Three-photon Rabi model with a Kerr term: can a converged truncation be trusted?

A doublet (σz = ±1, σ₊ = σ₋† = |↑⟩⟨↓|) couples to an untruncated oscillator a. In units of a's quantum,
H = a†a + σz + 0.002a†²a² + 0.04(a³ + a†³)(σ₊ + σ₋).
Among the states that H connects to |2,↓⟩ (two quanta), the lowest level seems to settle when a few are kept. Is that plateau the sector's ground energy?

Bounds are rounded outwards (lower ones down, upper ones up). Gaps and percentages come from the printed numbers, and the percentage for the plateau is rounded up.

a³σ₊ annihilates |2,↓⟩, and a†³σ₊ and a†³σ₋ alternately generate |2,↓⟩, |5,↑⟩, |8,↓⟩, |11,↑⟩, |14,↓⟩, …. In this chain d(n) = ⟨n|H|n⟩ and β(n) = ⟨n−1|H|n⟩², counting sites from 0.
|6j+2,↓⟩: d(2j) = (6j+2) − 1 + 0.002(6j+2)(6j+1) = 0.072j² + 6.036j + 1.004, β(2j) = 0.0016(6j+2)(6j+1)(6j).
|6j+5,↑⟩: d(2j+1) = (6j+5) + 1 + 0.002(6j+5)(6j+4) = 0.072j² + 6.108j + 6.04, β(2j+1) = 0.0016(6j+5)(6j+4)(6j+3).
Thus d = 1.004, 6.04, 7.112, 12.22, 13.364, 18.544, 19.76, 25.012, … and β = 0, 0.096, 0.5376, 1.584, 3.4944, 6.528, 10.944, 17.0016, ….

Cut after sites 1, 2, 3, 4, 6 and 8, the chain gives the upper bounds 0.98500887, 0.98467473, 0.98466672, 0.98466651, 0.98466650 and 0.98466650.

Further along, a flat wave of alternating sign has about this energy:
n | (d(n) + d(n+1))/2 | β(n+1) | β(n+2) | mean d minus both √β
2 | 9.666 | 1.584 | 3.4944 | 6.54
4 | 15.954 | 6.528 | 10.944 | 10.1
10 | 35.682 | 62.832 | 80.9856 | 18.8
20 | 71.442 | 419.328 | 481.1136 | 29.0
40 | 153.762 | 3050.4 | 3277.2096 | 41.3
100 | 487.122 | 44950.656 | 46294.6176 | 59.9
200 | 1330.722 | 352557.216 | 357836.6976 | 139
400 | 4097.922 | 2792538.336 | 2813464.8576 | 749

For any weight q > 0, a link can lower the energy by at most qψ(n)² + (β/q)ψ(n−1)², by a completed square. So H ≥ diag R, with R(n) = d(n) − q(n) − β(n+1)/q(n+1) and q(0) = 0. The weights q(2j) = 0.002(6j+2)(6j+1) and q(2j+1) = 0.002(6j+5)(6j+4) give, for n ≥ 1,
R(2j) = 0.072j² + 6.036j + 1.004 − 0.002(6j+2)(6j+1) − 0.8(6j+3) = 1.2j − 1.4,
R(2j+1) = 0.072j² + 6.108j + 6.04 − 0.002(6j+5)(6j+4) − 0.8(6j+6) = 1.2j + 1.2.
So the lowest energy is E ≥ R(0) = −1.396.

Now keep up to 6 sites exact. Beyond site 5, R(n) ≥ R(6) = 2.2 ≥ x = 0.98465, so there the pivots of H − x, eliminated inwards by p(n) = d(n) − x − β(n+1)/p(n+1), are at least q(n). From q(6) = 0.76, rounding down:
p(5): 17.55935 − 10.944/0.76 → 3.15935
p(4): 12.37935 − 6.528/3.15935 → 10.3131
p(3): 11.23535 − 3.4944/10.3131 → 10.89651
p(2): 6.12735 − 1.584/10.89651 → 5.98198
p(1): 5.05535 − 0.5376/5.98198 → 4.96548
p(0): 0.01935 − 0.096/4.96548 → 0.00001
All are positive, so E ≥ 0.98465. Each row below is a separate certificate, whose pivots keep more digits than the worked ones. With S = d(0) − E ≈ 0.0193:
last site kept | lower (pivots) | upper (chain cut there) | gap/S | time
1 | −0.20 (tail) | 0.99 | 62 | 5 ms
2 | −0.18 | 0.99 | 61 | 5 ms
3 | 0.984610 | 0.984667 | 0.0030 | 6 ms
4 | 0.984624 | 0.984667 | 0.0022 | 5 ms
5 | 0.984666457 | 0.984666495 | 2.0e-6 | 6 ms
(tail): set by the least R further out.

So the plateau is the lowest level, to within 0.0003% of S. The last trial state peaks on site 0, |2,↓⟩, with ⟨a†a⟩ ≈ 2.01 and ⟨σz⟩ ≈ −0.992 (uncertified). The first bound is short by 12335% of S.